Casimir bounds for Fe₆Mn₂ as a sawtooth ring of 4 triangles

Sites 1, 2, 4, 5, 6, 8 are Fe³⁺ (s = 5/2); sites 3, 7 are Mn³⁺ (s = 2). H = Σ J Sᵢ·Sⱼ over 12 bonds (model values, cm⁻¹):
J = 20 on 1–2, 1–3, 1–7, 1–8, 3–5, 4–5, 5–6, 5–7
J = 10 on 2–3, 3–4, 6–7, 7–8
Bound E₀, the lowest of its 1,166,400 energies, by splitting H into solvable pieces.

Bounds are rounded outwards (lower ones down, upper ones up). Gaps, the slack and its shares come from the printed numbers.

If H is a sum of pieces, E₀ is at least the sum of their lowest eigenvalues. S(A) sums the spins on the sites A, so S(A)² = Σ s(s+1) + 2Σ Sᵢ·Sⱼ. Two such spins of sizes a and b, coupled to c (written a ⊗ b → c), have S(A)·S(B) = [c(c+1) − a(a+1) − b(b+1)]/2. Images are under the 4 symmetries generated by (1 5)(2 4)(6 8) and (1 5)(2 6)(3 7)(4 8).

Minimizing each bond, E₀ ≥ −4×20×(5/2)×(5/2 + 1) − 4×20×2×(5/2 + 1) − 4×10×2×(5/2 + 1) = −1540. That would need S₁·S(2,3,7,8) = −2×8.75 − 2×7 = −31.5, below its minimum −25.

A star is a site with some of its neighbours. A linear program shares the couplings among stars:
  10 S₃·S(1,2,4,5) ≥ −10×2×(10 + 1) = −220; likewise S₇·S(1,5,6,8)
  10 S₁·S(2,3,8) ≥ −10×(5/2)×(7 + 1) = −200; likewise S₁·S(2,7,8), S₅·S(3,4,6) and S₅·S(4,6,7)
Pairs in several pieces get their full J: 2×10 = 20 on 1–2, 1–3 (and pairs equivalent by symmetry). So E₀ ≥ −2×220 − 4×200 = −1240. No weights do better: ⟨Sᵢ·Sⱼ⟩ = −7.5 on 1–2, 1–8, 4–5, 5–6; −5 on 1–3, 1–7, 3–5, 5–7; −6 on 2–3, 3–4, 6–7, 7–8 obeys all such inequalities at this energy. But it makes S(1,2,3)² = 23.5 + 2×(−7.5 − 5 − 6) = −13.5, below its minimum 0.

Adding triangles:
  10 S₁·S(2,3,7,8) ≥ −10×(5/2)×(9 + 1) = −250; likewise S₅·S(3,4,6,7)
  5 S(1,2,3)² ≥ 0; likewise S(1,7,8)², S(3,4,5)² and S(5,6,7)²
Pairs in several pieces get their full J: 2×10 = 20 on 1–2, 1–3 (and pairs equivalent by symmetry). Subtract the squares' s(s+1) terms, 40×8.75 + 20×6 = 470. So E₀ ≥ −2×250 − 470 = −970. Bicliques such as S(1,5)·S(3,7) gain nothing.

S(A)², S(B)² and S(A)·S(B) commute, so mixed pieces are solvable too, bonded or not:
  20 S₁·S(2,3,7,8) + 2.75 S(2,3,7,8)² is least at 5/2 ⊗ 9 → 13/2: 20×(−25) + 2.75×90 = −252.5 [2 images]
  −5.5 S(2,3)·S(7,8) + 2.25 S(2,3)² + 2.25 S(7,8)² is least at 9/2 ⊗ 9/2 → 9: −5.5×20.25 + 2.25×24.75 + 2.25×24.75 = 0 [2 images]
Pairs in several pieces get their full J: 5.5 + 4.5 = 10 on 2–3; 5.5 − 5.5 = 0 on 2–7, 2–8; 2×5.5 − 2×5.5 = 0 on 3–7 (and pairs equivalent by symmetry). Subtract the squares' s(s+1) terms, 20×8.75 + 20×6 = 295. So E₀ ≥ −2×252.5 − 295 = −800.

Any state's mean energy bounds E₀ from above. A collinear state with 2, 3, 4, 6, 7, 8 down frustrates 2–3, 3–4, 6–7, 7–8 and gives −4×125 − 4×100 + 4×50 = −700. In a coupled state Sᵢ acts as gᵢS(A) (projection theorem), with g = 1 at first. Joining A to B adds the energy K times the product S(A)·S(B), where K = Σ J gᵢgⱼ over the bonds between them:
  Align S(2,3,7,8) to 9: g = 2/9 for s = 2 and 5/18 for s = 5/2, inner bonds 2×10×5 = 100.
  Align S(4,6) to 5: g = 1/2.
  S₁ with S(2,3,7,8), 5/2 ⊗ 9 → 13/2: product (48.75 − 8.75 − 90)/2 = −25, K = 2×20×(5/18) + 2×20×(2/9) = 20, energy −500; g scales by (8.75 − 25)/48.75 = −1/3 and 4/3.
  S(1,2,3,7,8) with S(4,6), 13/2 ⊗ 5 → 23/2: product (143.75 − 48.75 − 30)/2 = 32.5, K = 2×10×(8/27)×(1/2) = 80/27, energy 2600/27; g scales by (48.75 + 32.5)/143.75 = 13/23 and 10/23.
  S(1,2,3,4,6,7,8) with S₅, 23/2 ⊗ 5/2 → 9: product (90 − 143.75 − 8.75)/2 = −31.25, K = 2×20×(104/621) + 2×20×(5/23) = 9560/621, energy −298750/621.
So E₀ ≤ 100 − 500 + 2600/27 − 298750/621 = −18050/23, with S = 9.

method | certified E₀ | relative gap to −799.104
12 bonds | ≥ −1540.00 | 93%
+ 48 stars | ≥ −1240.00 | 55%
+ 4 triangles | ≥ −970.00 | 21%
+ 1 biclique | ≥ −970.00 | 21%
4 pieces as above | ≥ −800.00 | 0.11%
SDP, ⟨O†O⟩ ≥ 0 for O linear in the spins (10 moments, <0.1 s) | ≥ −989.83 | 24%
SDP, O quadratic (128 moments, 0.1 s) | ≥ −800.22 | 0.14%
collinear | ≤ −700.00 | 12%
coupled | ≤ −784.78 | 1.8%
matrix-product state (70 multiplets kept, S = 9, 1 s) | ≤ −799.104 | 0

Uncertified ⟨Sᵢ·Sⱼ⟩, averaged over images, in the matrix-product state (coupled state in brackets): −6.92 (−6.87) on 1–2, −5.48 (−5.39) on 1–3, 4.83 (4.91) on 2–3. The last split's slack, −799.104 + 800 = 0.896, divides among its pieces by how far their means in that state (from unrounded correlations) exceed their minima:
piece | mean | minimum | share with images
−5.5 S(2,3)·S(7,8) + 2.25 S(2,3)² + 2.25 S(7,8)² | 0.346 | 0 | 77%
20 S₁·S(2,3,7,8) + 2.75 S(2,3,7,8)² | −252.399 | −252.5 | 23%